Adsorption–desorption dynamics of a lattice gas with excluded distances

Each site of an infinite chain is empty (0) or holds a particle (1). There may be no pair of particles at distance 2. A configuration's weight has a factor 6 for each particle and 3 for each pair of particles at distance 1. A particle leaves at rate 1, and an empty site fills at the rate new weight/old weight. Bound the generator's gap Δ in equilibrium.

All bounds are rounded outwards (lower ones down, upper ones up). The percentage width comes from the printed bounds, as does the factor after “at least”, which is rounded down.

Minus the generator is H = Σhᵢ, where hᵢ flips site i (the dot), and is a projector times the sum g of its two rates:
context | 0 → 1 | 1 → 0 | g
00·00 | 6 | 1 | 7
00·10 01·00 | 18 | 1 | 19
Elsewhere its value is forced.
The moves connect all fillings of 3 or more sites, so only constants are invariant.

Path coupling gives Δ ≥ κ if a one-site difference between two copies always heals faster, by κ, than it spreads. It spreads to a neighbour at the difference of that neighbour's two flip rates. The worst contexts, one for each net rate:
context | healing rate | spreading rates at offsets −2,−1,1,2 | net
0000·1000 | 19 | 6, 0, 0, 18 | −5
0000·0011 | 7 | 6, 12, 0, 0 | −11
0001·0010 | 19 | 18, 0, 0, 18 | −17
0000·0001 | 7 | 6, 12, 12, 0 | −23
0000·0000 | 7 | 6, 12, 12, 6 | −29
So it fails.

On 2 free sites (in parentheses) between fixed ones, the nonzero blocks of H are
00(00,01,10,11)00: [[12,−6,−6,0], [−1,19,0,−18], [−1,0,19,−18], [0,−1,−1,2]], eigenvalues 0, 11, 19, 22
00(00,10)01 (and 1 more with this spectrum): [[6,−6], [−1,1]], eigenvalues 0, 7
00(00,01)10 (and 3 more with this spectrum): [[18,−18], [−1,1]], eigenvalues 0, 19

On 3 free sites, the nonzero blocks of H are
00(000,001,010,011,100,110)00: [[18,−6,−6,0,−6,0], [−1,19,0,−18,0,0], [−1,0,37,−18,0,−18], [0,−1,−1,2,0,0], [−1,0,0,0,19,−18], [0,0,−1,0,−1,2]], characteristic polynomial x(x − 1)(x − 20)(x³ − 76x² + 1787x − 13160), eigenvalues 0, 1, 15.5, 20, 22.2, …
00(000,010,100,110)01 (and 1 more with this spectrum): [[12,−6,−6,0], [−1,19,0,−18], [−1,0,19,−18], [0,−1,−1,2]], eigenvalues 0, 11, 19, 22
00(000,001,100)10 (and 1 more with this spectrum): [[24,−18,−6], [−1,1,0], [−1,0,1]], eigenvalues 0, 1, 25
00(000,100)11 (and 2 more with this spectrum): [[6,−6], [−1,1]], eigenvalues 0, 7
01(000,100)01 (and 3 more with this spectrum): [[18,−18], [−1,1]], eigenvalues 0, 19
01(000,001,100)10: [[36,−18,−18], [−1,1,0], [−1,0,1]], eigenvalues 0, 1, 37

The transfer matrix on 00, 01, 10, 11 is [[1,6,0,0], [0,0,1,18], [1,0,0,0], [0,0,1,0]]. From x⁴ − x³ − 6x − 108 = 0 its top eigenvalue is 3.657, with left vector (1, 1.641, 2.657, 8.076) and right (1, 0.4428, 0.2735, 0.07478). Unrounded, these give P(000) = 0.0895, P(001) = 0.2377, P(010) = 0.0401, P(011) = 0.1975, P(100) = 0.2377, P(110) = 0.1975.

Upper bounds. A test function Σₓe^(ikx)uₓ gives Δ ≤ f/S, its Dirichlet form over its variance, per site. Below, [w] is 1 where the string w occurs and 0 elsewhere. For u = [0] at k = π/2, f sums probability × rate × |change|² over one direction of each move that contributes: (1→0) 0.435 × 1 × 1. S is the Fourier sum of the covariances at all distances, and both come from unrounded values. The best few distinct bounds from each length of string, with k the best multiple of π/2 or π/3 for each u:
u | mean | covariance at distance 0, 1, … | k | S | f | Δ ≤
[0] | 0.565 | 0.246, 0.00813, −0.189 | π/2 | 1.79 | 0.435 | 0.244
[00] | 0.327 | 0.220, −0.0176, −0.0825 | π/2 | 1.115 | 0.4753 | 0.427
[01] | 0.238 | 0.181, −0.0565, −0.0565 | π/2 | 0.9195 | 0.4352 | 0.474
[001] | 0.238 | 0.181, −0.0565, −0.0565 | π/2 | 0.9195 | 0.4352 | 0.474
[011] | 0.198 | 0.159, −0.0390, −0.0390 | π/2 | 0.724 | 0.395 | 0.546
[1001] | 0.173 | 0.143, −0.0298, −0.0298, −0.00863 | π/2 | 0.6904 | 0.3454 | 0.501
Optimizing u on 3, 4, 5, 7, 9 sites (2, 3, 6, 15, 40 parameters, 0.08 s) gives Δ ≤ 0.243, 0.240, 0.119, 0.118, 0.118 at k = 23π/48, 23π/48, π/2, 23π/48, 23π/48.

Lower bounds. Let εₘ be the least nonzero level of m consecutive terms with the worst fixed boundary. Terms more than 2 apart commute, so their products are ≥ 0, and ‖h‖ ≤ 19. Squaring the block and adding its translates, as Knabe did, then gives Δ ≥ (mεₘ − 2² × 19)/(m − 2), which no length below makes positive. More flexibly, a semidefinite program makes Σᵢⱼhᵢhⱼ/(m − |i − j|) − γΣhᵢ/m + Y⊗1 − 1⊗Y ≥ 0 on the block, where Y acts on the excited states of m − 1 terms, within each class of strings that they connect. Over all translates Y cancels and only distant products are missing, so H² ≥ γH and Δ ≥ γ.
m | largest matrix | εₘ ≥ | that boundary | unknowns in Y | γ | seconds
3 | 6 | 1 | 00…00 | 12 | fails (≈ −16) | 0.03
4 | 9 | 0.7607 | 00…00 | 43 | fails (≈ −16) | 0.04
5 | 15 | 0.6218 | 00…00 | 130 | fails (≈ −2.1) | 0.06
6 | 25 | 0.6218 | 00…01 | 371 | fails (≈ −2.0) | 0.1
7 | 40 | 0.5234 | 00…00 | 1020 | 0.0567 | 0.7
8 | 64 | 0.4447 | 00…00 | 2754 | 0.0849 | 6
9 | 104 | 0.3801 | 00…00 | 7344 | 0.0927 | 83

What mattered at m = 7. Each version of that inequality is limited by a worst block state (uncertified), whose products at distance 0, 1, … add up to about the best γ, in units of its energy. With Y = 0 it has ≈0, ≈0, 50, ≈0, 50, ≈0, ≈0% of its energy on successive terms, whereas Y forces equal shares.
version | % of its energy in the leading contexts | products by distance | γ
Y = 0 | 00·10: 47.4, 01·00: 47.4, 00·00: 5.2 | 18.379, 0.0002, −24.329, ≈0, ≈0, ≈0, ≈0 | none
no products beyond distance 2 | 00·10: 47, 01·00: 47, 00·00: 6 | 18.314, −0.028, −25.188 | none
full | 00·10: 42, 01·00: 42, 00·00: 16 | 17.1637, −0.1682, −19.7178, 0.0899, 2.6835, 0.0031, 0.0026 | 0.0567

So 0.0927 ≤ Δ ≤ 0.118, a width of 21% of the upper bound. The level ε₉ exceeds Δ by a factor of at least 3.2.